A lower bound worked in full for PNP⁻, (4e, 4o)

The model geometry is linear, with these bond lengths in Å: each P–N 1.58. H is the Coulomb Hamiltonian of 4 electrons in the 4 natural orbitals of a ¹Ag CASSCF/cc-pVTZ solution, with 17 inner orbitals (6 ag, 2 b₂g, 2 b₃g, 5 b₁u, 1 b₂u, 1 b₃u) kept full.

Orbitals (D2h labels; main atomic weights):
1 (b₂u), 2 (b₃u): π(P–N); N 2p 63%, P 3p 36%
3 (b₂u), 4 (b₃u): π*(P–N); P 3p 57%, N 2p 35%

With E_pq = Σ_σ a†_pσ a_qσ, and leaving out the constant energy of the nuclei and inner orbitals, H = Σ h_pq E_pq + ½ Σ (pq|rs)(E_pq E_rs − δ_qr E_ps). The integrals below, rounded to whole millihartrees (mEh), define this finite model, whose lower bounds say nothing about the continuum. Those not related to them by permutation symmetry are zero.
h₁₁ = −1578, h₂₂ = −1578, h₃₃ = −1143, h₄₄ = −1143, h₁₃ = 374, h₂₄ = −374
(11|11) = 454, (22|22) = 454, (33|33) = 452, (44|44) = 452, (11|22) = 419, (11|33) = 440, (11|44) = 409, (22|33) = 409, (22|44) = 440, (33|44) = 417
(12|12) = 18, (13|13) = 128, (14|14) = 12, (23|23) = 12, (24|24) = 128, (34|34) = 17
(11|13) = −138, (11|24) = 123, (12|14) = 8, (12|23) = −8, (12|34) = −15, (13|22) = −123, (13|24) = −104, (13|33) = −147, (13|44) = −130, (14|23) = −12, (14|34) = −9, (22|24) = 138, (23|34) = 9, (24|33) = 130, (24|44) = 147

Enclose its lowest singlet energy E by a trial state and a certificate short enough to check.

Energy bounds are rounded outwards (lower ones down, upper ones up), and floors on eigenvalues and the certificate's constant are rounded down. Gaps come from the printed energies.

The determinant Φ with occupations |2200⟩ has E₀ = 2h₁₁ + 2h₂₂ + (11|11) + (22|22) + 4(11|22) − 2(12|12) = −3764. These orthogonal functions have its spin:
E₃₁E₄₂Φ, with squared norm 4 and coupling to Φ 4(13|24) − 2(14|23) = −392
E₃₁²Φ/2, with coupling to Φ (13|13) = 128, lies −2h₁₁ + 2h₃₃ − (11|11) + (33|33) − 4(11|22) + 4(22|33) + 2(12|12) − 2(23|23) = 840 above it
E₄₂²Φ/2, with coupling to Φ (24|24) = 128
E₃₁²E₄₂²Φ/4, with coupling to Φ 0
On Φ and these, H − E₀ has the lower triangle [0; −392, 4330; 128, −386, 840; 128, −386, 0, 840; 0, −392, 128, 128, 1730]. The coefficients 1, 0.07, −0.12, −0.12, 0.03 give E ≤ −3764 − 59.874/1.0493 ≤ −3821.06. Full CI, which is numerically exact, gives E ≤ −3822.432, so the correlation energy E₀ − E is 58.432 mEh.

On 4 electrons, H is a sum over pairs of K = (h + h′)/3 + v, where h and h′ act on the pair's two electrons and v is their repulsion. A singlet has on average 3 singlet and 3 triplet pairs. Each costs at least K's lowest eigenvalue for its spin (the D condition). The normalized pair 11 has 2×(−1578)/3 + 454 = −598.0, and 12 has (−1578 − 1578)/3 + 419 ± 18. Here are K's blocks, as rounded lower triangles, each with a floor on its eigenvalues that was proved by exact elimination.
Singlet 11, 13, 22, 24, 33, 44: [−598.0; −18.9, −339.0; 18.0, −11.3, −598.0; 11.3, −27.0, 18.9, −339.0; 128.0, −31.6, 12.0, 12.7, −310.0; 12.0, −12.7, 128.0, 31.6, 17.0, −310.0] ≥ −656.9
Singlet 12, 14, 23, 34: [−615.0; 6.3, −486.0; −6.3, −119.0, −486.0; −116.0, −14.3, 14.3, −328.0] ≥ −656.1
Triplet 12, 14, 23, 34: [−651.0; −9.7, −510.0; −9.7, 89.0, −510.0; −92.0, 3.7, 3.7, −362.0] ≥ −678.4
Triplet 13, 24: [−595.0; −3.0, −595.0] ≥ −598.0
So E ≥ −3×656.9 − 3×678.4 = −4005.9, a gap of 314% of the correlation energy.

Holes give the Q condition. The full shell has the Fock elements F₁₁ = −1578 + 454 + 2×419 − 18 + 2×440 − 128 + 2×409 − 12 = 1254, F₂₂ = −1578 + 454 + 2×419 − 18 + 2×409 − 12 + 2×440 − 128 = 1254, F₃₃ = −1143 + 452 + 2×440 − 128 + 2×409 − 12 + 2×417 − 17 = 1684, F₄₄ = −1143 + 452 + 2×409 − 12 + 2×440 − 128 + 2×417 − 17 = 1684, F₁₃ = −400 and F₂₄ = 400, and the energy tr(h + F) = 434. Its 4 holes have −F for h and the same repulsion, and form 3 singlet and 3 triplet pairs.
Singlet 11, 13, 22, 24, 33, 44: [−382.0; −6.6, −411.3; 18.0, −11.3, −382.0; 11.3, −27.0, 6.6, −411.3; 128.0, −19.3, 12.0, 12.7, −670.7; 12.0, −12.7, 128.0, 19.3, 17.0, −670.7] ≥ −728.9
Singlet 12, 14, 23, 34: [−399.0; −2.3, −558.3; 2.3, −119.0, −558.3; −116.0, −5.7, 5.7, −688.7] ≥ −729.7
Triplet 12, 14, 23, 34: [−435.0; −18.3, −582.3; −18.3, 89.0, −582.3; −92.0, 12.3, 12.3, −722.7] ≥ −750.0
Triplet 13, 24: [−667.3; −3.0, −667.3] ≥ −670.4
So E ≥ 434 − 3×729.7 − 3×750.0 = −4005.1, a gap of 313%.

Subtracting squares first does better. Let γ_pq = ⟨E_pq⟩ and Γ_pq,rs = Σ_στ ⟨a†_pσ a†_qτ a_sτ a_rσ⟩ = Γ_qp,sr = Γ_rs,pq in a real state, so that ⟨H⟩ = Σ h_pq γ_pq + ½ Σ (pr|qs) Γ_pq,rs. ‖B‖² is ⟨B†B⟩ summed over any spin components, and P†_pq = a†_p↑a†_q↓ + a†_q↑a†_p↓ (one term if p = q).
s₁ = ‖E₁₃ − E₂₄ + 0.27E₃₁ − 0.27E₄₂‖² = 0.0729γ₁₁ + 0.0729γ₂₂ + γ₃₃ + γ₄₄ + 1.0729Γ₁₃,₃₁ + 1.0729Γ₂₄,₄₂ + 0.54Γ₁₁,₃₃ − 1.08Γ₁₂,₃₄ − 2.1458Γ₁₄,₃₂ + 0.54Γ₂₂,₄₄
s₂ = ‖P†₁₁ + P†₂₂ + 0.17P†₃₃ + 0.17P†₄₄‖² = 2.0578 − γ₁₁ − γ₂₂ − 0.0289γ₃₃ − 0.0289γ₄₄ + 0.5Γ₁₁,₁₁ + 0.5Γ₂₂,₂₂ + 0.01445Γ₃₃,₃₃ + 0.01445Γ₄₄,₄₄ + Γ₁₁,₂₂ + 0.17Γ₁₁,₃₃ + 0.17Γ₁₁,₄₄ + 0.17Γ₂₂,₃₃ + 0.17Γ₂₂,₄₄ + 0.0289Γ₃₃,₄₄
s₃ = ‖E₁₃ + E₂₄ + 0.16E₂₂ − 0.16E₁₁‖² = 0.0256γ₁₁ + 0.0256γ₂₂ + γ₃₃ + γ₄₄ − 0.32γ₁₃ + 0.32γ₂₄ + 0.0256Γ₁₁,₁₁ − 0.0512Γ₁₂,₁₂ + Γ₁₃,₃₁ + 0.0256Γ₂₂,₂₂ + Γ₂₄,₄₂ − 0.32Γ₁₁,₁₃ − 0.32Γ₁₂,₁₄ + 0.32Γ₁₂,₃₂ + 2Γ₁₄,₃₂ + 0.32Γ₂₂,₂₄
s₄ = ‖E₂₁ − 0.69E₂₃ − 0.65E₄₃‖² = γ₁₁ + 0.8986γ₃₃ − 1.38γ₁₃ + Γ₁₂,₂₁ + 0.4761Γ₂₃,₃₂ + 0.4225Γ₃₄,₄₃ − 1.38Γ₁₂,₂₃ − 1.3Γ₁₄,₂₃ + 0.897Γ₂₃,₃₄
s₅ = ‖P†₂₂ − 0.75P†₁₃‖² = 2.125 − 0.5625γ₁₁ − γ₂₂ − 0.5625γ₃₃ + 0.5625Γ₁₃,₁₃ + 0.5625Γ₁₃,₃₁ + 0.5Γ₂₂,₂₂ − 1.5Γ₁₃,₂₂
s₆ = ‖E₁₂ + 0.69E₁₄ − 0.65E₃₄‖² = γ₂₂ + 0.8986γ₄₄ + 1.38γ₂₄ + Γ₁₂,₂₁ + 0.4761Γ₁₄,₄₁ + 0.4225Γ₃₄,₄₃ + 1.38Γ₁₂,₄₁ − 1.3Γ₁₄,₂₃ − 0.897Γ₁₄,₄₃
s₇ = ‖P†₂₂ − P†₁₁ + 0.11P†₄₄ − 0.11P†₃₃‖² = 2.0242 − γ₁₁ − γ₂₂ − 0.0121γ₃₃ − 0.0121γ₄₄ + 0.5Γ₁₁,₁₁ + 0.5Γ₂₂,₂₂ + 0.00605Γ₃₃,₃₃ + 0.00605Γ₄₄,₄₄ − Γ₁₁,₂₂ + 0.11Γ₁₁,₃₃ − 0.11Γ₁₁,₄₄ − 0.11Γ₂₂,₃₃ + 0.11Γ₂₂,₄₄ − 0.0121Γ₃₃,₄₄
s₈ = ‖P†₁₁ + 0.75P†₂₄‖² = 2.125 − γ₁₁ − 0.5625γ₂₂ − 0.5625γ₄₄ + 0.5Γ₁₁,₁₁ + 0.5625Γ₂₄,₂₄ + 0.5625Γ₂₄,₄₂ + 1.5Γ₁₁,₂₄
s₉ = ‖E₂₃ + 0.53E₂₁ − 0.24E₄₃‖² = 0.2809γ₁₁ + 1.0576γ₃₃ + 1.06γ₁₃ + 0.2809Γ₁₂,₂₁ + Γ₂₃,₃₂ + 0.0576Γ₃₄,₄₃ + 1.06Γ₁₂,₂₃ − 0.2544Γ₁₄,₂₃ − 0.48Γ₂₃,₃₄
s₁₀ = ‖E₁₄ − 0.53E₁₂ + 0.24E₃₄‖² = 0.2809γ₂₂ + 1.0576γ₄₄ − 1.06γ₂₄ + 0.2809Γ₁₂,₂₁ + Γ₁₄,₄₁ + 0.0576Γ₃₄,₄₃ − 1.06Γ₁₂,₄₁ − 0.2544Γ₁₄,₂₃ + 0.48Γ₁₄,₄₃

In ⟨H⟩ − 166s₁ − 50s₂ − 41s₃ − 32s₄ − 9.2s₅ − 32.3s₆ − 34s₇ − 9.4s₈ − 27s₉ − 27.4s₁₀, these coefficients change:
constant: −2.0578×50 − 2.125×9.2 − 2.0242×34 − 2.125×9.4 ≥ −211.24
γ₁₁: −1578 − 0.0729×166 + 50 − 0.0256×41 − 32 + 0.5625×9.2 + 34 + 9.4 − 0.2809×27 ≈ −1532.16
γ₂₂: −1578 − 0.0729×166 + 50 − 0.0256×41 + 9.2 − 32.3 + 34 + 0.5625×9.4 − 0.2809×27.4 ≈ −1532.66
γ₃₃: −1143 − 166 + 0.0289×50 − 41 − 0.8986×32 + 0.5625×9.2 + 0.0121×34 − 1.0576×27 ≈ −1400.28
γ₄₄: −1143 − 166 + 0.0289×50 − 41 − 0.8986×32.3 + 0.0121×34 + 0.5625×9.4 − 1.0576×27.4 ≈ −1400.86
γ₁₃: 748 + 0.32×41 + 1.38×32 − 1.06×27 = 776.66
γ₂₄: −748 − 0.32×41 − 1.38×32.3 + 1.06×27.4 = −776.65
Γ₁₁,₁₁: 227 − 0.5×50 − 0.0256×41 − 0.5×34 − 0.5×9.4 ≈ 179.25
Γ₁₂,₁₂: 419 + 0.0512×41 ≈ 421.1
Γ₁₂,₂₁: 18 − 32 − 32.3 − 0.2809×27 − 0.2809×27.4 ≈ −61.58
Γ₁₃,₁₃: 440 − 0.5625×9.2 ≈ 434.83
Γ₁₃,₃₁: 128 − 1.0729×166 − 41 − 0.5625×9.2 ≈ −96.28
Γ₁₄,₄₁: 12 − 0.4761×32.3 − 27.4 ≈ −30.78
Γ₂₂,₂₂: 227 − 0.5×50 − 0.0256×41 − 0.5×9.2 − 0.5×34 ≈ 179.35
Γ₂₃,₃₂: 12 − 0.4761×32 − 27 ≈ −30.24
Γ₂₄,₂₄: 440 − 0.5625×9.4 ≈ 434.71
Γ₂₄,₄₂: 128 − 1.0729×166 − 41 − 0.5625×9.4 ≈ −96.39
Γ₃₃,₃₃: 226 − 0.01445×50 − 0.00605×34 ≈ 225.07
Γ₃₄,₄₃: 17 − 0.4225×32 − 0.4225×32.3 − 0.0576×27 − 0.0576×27.4 ≈ −13.3
Γ₄₄,₄₄: 226 − 0.01445×50 − 0.00605×34 ≈ 225.07
Γ₁₁,₁₃: −276 + 0.32×41 = −262.88
Γ₁₁,₂₂: 18 − 50 + 34 = 2
Γ₁₁,₂₄: 16 − 1.5×9.4 = 1.9
Γ₁₁,₃₃: 128 − 0.54×166 − 0.17×50 − 0.11×34 = 26.12
Γ₁₁,₄₄: 12 − 0.17×50 + 0.11×34 = 7.24
Γ₁₂,₁₄: 246 + 0.32×41 = 259.12
Γ₁₂,₂₃: −16 + 1.38×32 − 1.06×27 = −0.46
Γ₁₂,₃₂: −246 − 0.32×41 = −259.12
Γ₁₂,₃₄: −208 + 1.08×166 = −28.72
Γ₁₂,₄₁: 16 − 1.38×32.3 + 1.06×27.4 = 0.47
Γ₁₃,₂₂: −16 + 1.5×9.2 = −2.2
Γ₁₄,₂₃: −30 + 1.3×32 + 1.3×32.3 + 0.2544×27 + 0.2544×27.4 ≈ 67.43
Γ₁₄,₃₂: −208 + 2.1458×166 − 2×41 ≈ 66.2
Γ₁₄,₄₃: −18 + 0.897×32.3 − 0.48×27.4 ≈ −2.18
Γ₂₂,₂₄: 276 − 0.32×41 = 262.88
Γ₂₂,₃₃: 12 − 0.17×50 + 0.11×34 = 7.24
Γ₂₂,₄₄: 128 − 0.54×166 − 0.17×50 − 0.11×34 = 26.12
Γ₂₃,₃₄: 18 − 0.897×32 + 0.48×27 ≈ 2.26
Γ₃₃,₄₄: 17 − 0.0289×50 + 0.0121×34 ≈ 15.97
Sharing each, unrounded, among its equal moments gives new integrals, and a new K.
Singlet 11, 13, 22, 24, 33, 44: [−662.94; −2.82, −638.93; 2.00, −1.56, −663.07; 1.34, −27.00, 2.83, −639.52; 26.12, −24.83, 7.24, 12.73, −483.38; 7.24, −12.73, 26.12, 24.83, 15.97, −483.76] ≥ −667.15
Singlet 12, 14, 23, 34: [−662.09; 0.35, −599.45; −0.35, 66.82, −598.88; −26.36, −1.65, 1.69, −530.01] ≥ −667.16
Triplet 12, 14, 23, 34: [−538.93; −0.12, −537.90; −0.11, 0.61, −538.41; −2.36, 0.53, 0.57, −503.41] ≥ −539.10
Triplet 13, 24: [−446.38; −3.00, −446.74] ≥ −449.57
So E ≥ −211.24 − 3×667.16 − 3×539.10 = −3830.02, a gap of 13%, and with the short trial state −3830.02 ≤ E ≤ −3821.06.

What each square buys, with the weights optimized afresh each time:
square | E ≥ with those up to it | E ≥ with all but it
s₁ | −3882.3 | −3984.7
s₂ | −3859.7 | −3867.4
s₃ | −3852.8 | −3842.9
s₄ | −3850.7 | −3845.7
s₅ | −3846.5 | −3833.0
s₆ | −3845.7 | −3845.7
s₇ | −3835.2 | −3841.4
s₈ | −3832.3 | −3833.0
s₉ | −3832.1 | −3832.1
s₁₀ | −3829.4 | −3832.1

A semidefinite program over all squares of aa, a†a† and a†a (DQG) certifies −3823.994 (a gap of 2.7%, in 0.04 s). Adding T1 and T2′, the sums of two squares of cubic operators whose three-electron terms cancel, gives −3822.882 (a gap of 0.77%, in 0.08 s).